Width of the first band of the optical superlattice 3 cos 4x − 6 cos 6x

An atom on the infinite line has H = −d²/dx² + V with V = 3 cos 4x − 6 cos 6x, of period π, in recoil units. Bound the width of band 1, counting the lowest as 1.

Bounds are rounded outwards (lower ones down, upper ones up). Percentages, and bounds on the width for this V, come from the printed numbers.

V is even, so by Floquet theory gap n lies between the levels aₙ and bₙ that grow out of cos nx and sin nx. Band 1 runs from a₀ to min(a₁, b₁), and bounding all three as below shows that these are a₀ and b₁. Subdividing the period proves V ≥ v = −7.73, against −9 from the amplitudes alone.

a₀ is the lowest level among 1, cos 2x, cos 4x, …, where
V × 1 = 3 cos 4x − 6 cos 6x
V cos 2x = 1.5 cos 2x − 3 cos 4x + 1.5 cos 6x − 3 cos 8x
V cos 4x = 1.5 − 3 cos 2x + 1.5 cos 8x − 3 cos 10x
V cos 6x = −3 + 1.5 cos 2x + 1.5 cos 10x − 3 cos 12x
Twice the mean of f(H − E)g, for f and g up to cos 6x, is the matrix

  [−2E, 0, 3, −6]
  [0, 5.5 − E, −3, 1.5]
  [3, −3, 16 − E, 0]
  [−6, 1.5, 0, 36 − E]

At E = −0.809 its pivots in Gaussian elimination (exact in sign) are 1.62, 6.31, 9.82 and −0.0682. As one is negative, min–max gives a₀ < −0.809. On the omitted waves H − E ≥ q² + v − E, where q ≥ 8 is the wave number. So the Schur complement is at least the matrix minus Σ uuᵀ/(q² + v − E), with u each wave's column of couplings. For the lower bound take E = −0.815:

omitted | u | denominator
cos 8x | (0, −3, 1.5, 0) | 64 − 7.73 + 0.815 = 57.085
cos 10x | (0, 0, −3, 1.5) | 100 − 7.73 + 0.815 = 93.085
cos 12x | (0, 0, 0, −3) | 144 − 7.73 + 0.815 = 137.085

The entries that change are
(2, 2): 6.315 − 9/57.085 ≈ 6.15734
(2, 3): −3 + 4.5/57.085 ≈ −2.92117
(3, 3): 16.815 − 2.25/57.085 − 9/93.085 ≈ 16.67890
(3, 4): 0 + 4.5/93.085 ≈ 0.04834
(4, 4): 36.815 − 2.25/93.085 − 9/137.085 ≈ 36.72518

The pivots become 1.63, 6.16, 9.77 and 0.0173. As none is negative, a₀ ≥ −0.815.

b₁ is the lowest level among sin x, sin 3x, sin 5x, …, where
V sin x = −1.5 sin 3x + 4.5 sin 5x − 3 sin 7x
V sin 3x = −1.5 sin x + 3 sin 3x + 1.5 sin 7x − 3 sin 9x
V sin 5x = 4.5 sin x + 1.5 sin 9x − 3 sin 11x
V sin 7x = −3 sin x + 1.5 sin 3x + 1.5 sin 11x − 3 sin 13x
Up to sin 7x the matrix is

  [1 − E, −1.5, 4.5, −3]
  [−1.5, 12 − E, 0, 1.5]
  [4.5, 0, 25 − E, 0]
  [−3, 1.5, 0, 49 − E]

At E = −0.152 its pivots are 1.15, 10.2, 4.21 and −0.0213. As one is negative, b₁ < −0.152. For the lower bound take E = −0.161:

omitted | u | denominator
sin 9x | (0, −3, 1.5, 0) | 81 − 7.73 + 0.161 = 73.431
sin 11x | (0, 0, −3, 1.5) | 121 − 7.73 + 0.161 = 113.431
sin 13x | (0, 0, 0, −3) | 169 − 7.73 + 0.161 = 161.431

The entries that change are
(2, 2): 12.161 − 9/73.431 ≈ 12.03844
(2, 3): 0 + 4.5/73.431 ≈ 0.06128
(3, 3): 25.161 − 2.25/73.431 − 9/113.431 ≈ 25.05102
(3, 4): 0 + 4.5/113.431 ≈ 0.03967
(4, 4): 49.161 − 2.25/113.431 − 9/161.431 ≈ 49.08541

The pivots become 1.16, 10.1, 4.19 and 0.148. As none is negative, b₁ ≥ −0.161.

So 0.648 ≤ b₁ − a₀ ≤ 0.663. With other numbers of waves in each sector:

waves | a₀ | b₁ | uncertainty/width | time
1 | [−3.8, 0.1] | [−1.3, 1.1] | 962% | 2 ms
2 | [−1.3, 0.1] | [−0.6, 0.8] | 428% | 2 ms
3 | [−0.95, −0.30] | [−0.19, 0.01] | 130% | 2 ms
4 | [−0.8148, −0.8099] | [−0.1606, −0.1520] | 2.1% | 2 ms
5 | [−0.8148, −0.8100] | [−0.1601, −0.1565] | 1.3% | 2 ms
6 | [−0.81447, −0.81355] | [−0.15983, −0.15966] | 0.17% | 2 ms
7 | [−0.8144170, −0.8144148] | [−0.1598137, −0.1598085] | 0.0011% | 2 ms
8 | [−0.8144170, −0.8144149] | [−0.15981355, −0.15981255] | 0.00047% | 2 ms

The width therefore lies in [0.65460135, 0.65460445], about 65% of the free value 1 − 0. Against b₁ ≈ −0.159814 (from a more precise calculation), the upper bound from four waves, −0.152066, is 0.007748 too high and the lower one, −0.160531, is 0.000717 too low. Using the smallest denominator throughout would leave it 0.002728 too low. Aronszajn's projection of V − v on the same waves leaves it 0.000419 too low.

A band's Wannier function is centred on x = 0 if its two edges have the same parity, and on π/2 otherwise (Kohn, Zak). Certified with up to 24 waves, and rounded outwards:

band | bottom | top | centre
1 | a₀ ≥ −0.82 | b₁ ≤ −0.15 | π/2
2 | a₁ ≥ 0.26 | b₂ ≤ 1.63 | π/2
3 | a₂ ≥ 4.61 | a₃ ≤ 6.29 | 0

Changing one amplitude:

amplitude of cos 6x | width of band 1
6 | [0.654, 0.655]
0 | [0.914, 0.915]
−3 | [0.788, 0.789]
−6 | [0.654, 0.655]
−12 | [0.407, 0.408]
−18 | [0.231, 0.232]